Orientation of ⁹Be¹³⁰Te in 80 kV/cm and 150 GW/cm²

Treat ⁹Be¹³⁰Te as a rigid linear rotor with B = 13.48 GHz. A static field of 80 kV/cm acts on its dipole of 4.15 D, and a nonresonant laser of 150 GW/cm², polarized along that field, acts on its polarizability anisotropy of 3.8 Å³ (B3LYP/def2-TZVPPD). The coupling is 0.5034 GHz per D·kV/cm and 0.3163 GHz per Å³·GW/cm². In units of B, rounded, with constants dropped and nuclear spin ignored,

H = J² − 12.4 cos θ − 13.4 cos²θ,

where θ is the angle between axis and field. The angular momentum J has projection M = 0 on the field. Bound the lowest energy E in this sector, and its ⟨cos θ⟩. All claims are about this model, not about experiment.

Bounds, including derived ones and the tabulated min U and max U, are rounded outwards (lower ones down, upper ones up). Slacks come from the printed numbers.

Put c = cos θ and write the state's θ dependence as f(c). Then H takes f to −(1 − c²)f″ + 2cf′ + (−12.4c − 13.4c²)f. Dropping the derivatives gives E ≥ −25.80, from c = 1. The field-free state f = 1 has ⟨c⟩ = 0 and ⟨c²⟩ = 1/3, so E ≤ −4.46.

For f = exp(∫W dc) the local energy is

U = −12.4c − 13.4c² + 2cW − (1 − c²)(W′ + W²),

and Barta's inequalities put E between its least and greatest values on [−1, 1]. The least is concave in W, so finding a good polynomial W is a convex problem.

W = 3.99 gives U = −15.9201 − 4.42c + 2.5201c², with minimum −17.8582 at c = 0.88.

W = 4.151 − 0.163c gives U = −17.067801 − 2.744774c + 3.315232c² − 1.353226c³ + 0.026569c⁴, with minima −17.82413 at c = 0.77 and −17.82400 at c = 1.

W = 4.23265 − 0.33284c + 0.09044c² gives U ≈ −17.582486 − 1.2979895c + 2.6404218c² − 2.3956264c³ + 0.8682048c⁴ − 0.0602041c⁵ + 0.0081794c⁶, with minima −17.819974 at c = 0.61 and −17.819984 at c = 0.93.

In the table, Ritz's upper bound uses a polynomial f of one degree more than W. Degree 25 gives E ≤ −17.81934311, which is 13.4 below the field-free state's energy. Slack is the distance from min U up to that bound, relative to 13.4. The moments are those of the dual optimum, an uncertified distribution on the lowest points of U.

degree of W | min U | slack | max U | Ritz | ⟨c⟩ | ⟨c²⟩ | time
0 | −17.859 | 0.30% | −8.9 | −12.4 | 0.882 | 0.779 | 30 ms
1 | −17.8242 | 0.036% | −9.6 | −16.1 | 0.877 | 0.782 | 50 ms
2 | −17.81999 | 0.0048% | −10.3 | −17.40 | 0.876 | 0.783 | 70 ms
3 | −17.81948 | 0.0010% | −10.9 | −17.747 | 0.876 | 0.783 | 100 ms
5 | −17.8193515 | 6.3×10⁻⁵% | −12.2 | −17.81854 | 0.876 | 0.783 | 200 ms

The state of degree 25 has ⟨c⟩ = 0.876 and ⟨c²⟩ = 0.783. Altogether −17.8193515 ≤ E ≤ −17.81934311, or about −240.2 GHz for ⁹Be¹³⁰Te. Barta's lower bound is closer than Ritz's upper one in every row. The constant W = 12.4/2 would make U flat, and the bound exact, if the cos²θ coupling were W² ≈ 38.4 in place of 13.4.

E is concave in the coupling x = 12.4 of cos θ, with slope −⟨cos θ⟩. Lower bounds on either side (each from its own W), with the Ritz bound at x (rounded up), therefore enclose the slope. W of degree 0 gives E ≥ −15.219 at x = 9.4 and E ≥ −20.513 at 15.4, so (−15.219 + 17.819)/3 ≤ ⟨cos θ⟩ ≤ (−17.819 + 20.513)/3, or 0.866 ≤ ⟨cos θ⟩ ≤ 0.898. W of degree 1 gives E ≥ −15.204 at x = 9.4 and E ≥ −20.464 at 15.4, so (−15.204 + 17.819)/3 ≤ ⟨cos θ⟩ ≤ (−17.819 + 20.464)/3, or 0.871 ≤ ⟨cos θ⟩ ≤ 0.882. W of degree 5 gives E ≥ −17.731746 at x = 12.3 and E ≥ −17.906979 at 12.5, so (−17.731746 + 17.819343)/0.1 ≤ ⟨cos θ⟩ ≤ (−17.819343 + 17.906979)/0.1, or 0.87597 ≤ ⟨cos θ⟩ ≤ 0.87636. The mean dipole of ⁹Be¹³⁰Te along the field is between 3.6352 and 3.6369 D.

Gaps and ratios use the printed bounds unless stated. Intermediate decimals and uncertified values are each rounded from full precision. The final lower bound is the table's at degree 5.